Thermal correlation of the spin-½ XXZ model on the quartz net at T = 25

The infinite quartz net has sites A, B and C in each cell (x,y,z). The bonds are A–B, A–B(−1,0,0), A–C(−1,0,−1), A–C(0,−1,−1), B–C, B–C(0,−1,0) and their translates, where a bare letter means cell 0. Each site has Pauli matrices X, Y, Z, and H is the sum of −XᵢXⱼ − YᵢYⱼ − 4 ZᵢZⱼ over bonds. Bound ⟨Z₁Z₂⟩, where spin 1 is on A and spin 2 is on B, in any equilibrium state at temperature T = 25 that has all of H's symmetries.

Bounds are rounded outwards (lower ones down, upper ones up), unless marked "about". Gaps come from the printed numbers.

In equilibrium no local operator a can lower the free energy, which gives the energy–entropy balance ⟨a†[H,a]⟩/T ≥ ⟨a†a⟩ ln(⟨a†a⟩/⟨aa†⟩). The right side is convex, and so at least its tangent (1 + t)⟨a†a⟩ − c⟨aa†⟩ whenever c ≥ eᵗ.

Number the nearby sites 3 = B(−1,0,0), 4 = C(−1,0,−1), 5 = C(0,−1,−1), 6 = A(1,0,0), 7 = C, 8 = C(0,−1,0). Then [H, X₁] = 2iZ₁Y₂ − 8iY₁Z₂ + 2iZ₁Y₃ − 8iY₁Z₃ + 2iZ₁Y₄ − 8iY₁Z₄ + 2iZ₁Y₅ − 8iY₁Z₅ and [H, Z₁] = 2iY₁X₂ − 2iX₁Y₂ + 2iY₁X₃ − 2iX₁Y₃ + 2iY₁X₄ − 2iX₁Y₄ + 2iY₁X₅ − 2iX₁Y₅, and so on. Symmetry, with complex conjugation, reduces the averages needed below to m₁ = ⟨Z₁Z₂⟩, m₂ = ⟨X₁X₂⟩, m₃ = ⟨Z₂Z₃⟩, m₄ = ⟨Z₂Z₄⟩, m₅ = ⟨Z₂Z₅⟩, m₆ = ⟨X₂X₃⟩, m₇ = ⟨X₂X₄⟩ and m₈ = ⟨X₂X₅⟩. Each inequality is scaled to whole numbers.

For a lower bound:
a = X₁X₂ − Y₁Y₂ has ⟨a†a⟩ = 2 + 2m₁, ⟨aa†⟩ = 2 + 2m₁ and ⟨a†[H,a]⟩ = 96m₁ + 24m₂ + 32m₃ + 32m₄ + 32m₅, and with t = 0, c = 1 gives 12m₁ + 3m₂ + 4m₃ + 4m₄ + 4m₅ ≥ 0.
a = X₂ + X₁ + iY₁Z₂ has ⟨a†a⟩ = 3 − 2m₁ + 4m₂, ⟨aa†⟩ = 3 + 2m₁ and ⟨a†[H,a]⟩ = −12 + 92m₁ + 8m₂ − 16m₃ − 16m₄ − 16m₅ + 4m₆ + 4m₇ + 4m₈, and with t = 0, c = 1 gives −3 + 48m₁ − 23m₂ − 4m₃ − 4m₄ − 4m₅ + m₆ + m₇ + m₈ ≥ 0.
a = X₂ − X₁ − iY₁Z₂ + iZ₁Y₂ has ⟨a†a⟩ = 4 − 4m₁ − 8m₂, ⟨aa†⟩ = 4 + 4m₁ and ⟨a†[H,a]⟩ = −40 + 136m₁ + 128m₂ − 32m₃ − 32m₄ − 32m₅ − 16m₆ − 16m₇ − 16m₈, and with t = −1/4, c = 11/14 gives −255 + 2027m₁ + 1946m₂ − 224m₃ − 224m₄ − 224m₅ − 112m₆ − 112m₇ − 112m₈ ≥ 0.
Added with weights 156, 102, 1, these make −561 + 8795m₁ + 68m₂ − 8m₃ − 8m₄ − 8m₅ − 10m₆ − 10m₇ − 10m₈ ≥ 0. As no m exceeds 1 in size, m₁ ≥ 439/8795, about 0.050.

For an upper bound:
a = X₁X₂ + Y₁Y₂ has ⟨a†a⟩ = 2 − 2m₁, ⟨aa†⟩ = 2 − 2m₁ and ⟨a†[H,a]⟩ = 96m₁ + 24m₂ − 32m₃ − 32m₄ − 32m₅, and with t = 0, c = 1 gives 12m₁ + 3m₂ − 4m₃ − 4m₄ − 4m₅ ≥ 0.
a = X₂ + X₁ − iY₁Z₂ − iZ₁Y₂ has ⟨a†a⟩ = 4 + 4m₁, ⟨aa†⟩ = 4 − 4m₁ + 8m₂ and ⟨a†[H,a]⟩ = 24 + 120m₁ + 48m₂ + 32m₃ + 32m₄ + 32m₅, and with t = 1, c = 11/4 gives 99 − 355m₁ + 598m₂ + 32m₃ + 32m₄ + 32m₅ ≥ 0.
a = X₂ − X₁ + iY₁Z₂ − iZ₁Y₂ has ⟨a†a⟩ = 4 + 4m₁, ⟨aa†⟩ = 4 − 4m₁ − 8m₂ and ⟨a†[H,a]⟩ = 40 + 136m₁ + 48m₂ + 32m₃ + 32m₄ + 32m₅, and with t = 1, c = 11/4 gives 115 − 339m₁ − 502m₂ + 32m₃ + 32m₄ + 32m₅ ≥ 0.
Added with weights 177, 10, 13, these make 2485 − 5833m₁ − 15m₂ + 28m₃ + 28m₄ + 28m₅ ≥ 0. As no m exceeds 1 in size, m₁ ≤ 136/307, about 0.443.

Imposing this for every a on k connected sites, at 12 equally spaced t up to ±0.6875, with stationarity and positive density matrices on k + 1 sites, is a semidefinite program. Gaps are relative to a 14-site cluster's uncertified 0.16.
k | shapes of k sites | unknown averages | m₁ ≥ | m₁ ≤ | gap | time
1 | 1 | 2 | −0.145 | 1.000 | 716% | 0.1 s
2 | 1 | 8 | 0.067 | 0.442 | 234% | 0.1 s
3 | 3 | 91 | 0.096 | 0.337 | 151% | 3 s

At k = 3, the range is [−1.000, 1.000] without the balance inequalities, [0.096, 1.000] with only the negative t, [0.087, 0.339] with only the positive t, and [0.095, 0.371] with four t up to ±0.5625. Leaving out stationarity changes neither end by as much as 0.001. At other temperatures, with the t spaced to suit, it is [0.035, 0.046] at T = 100, [0.062, 0.108] at T = 50, [0.121, 0.967] at T = 25/2 and [0.129, 1.000] at T = 25/4.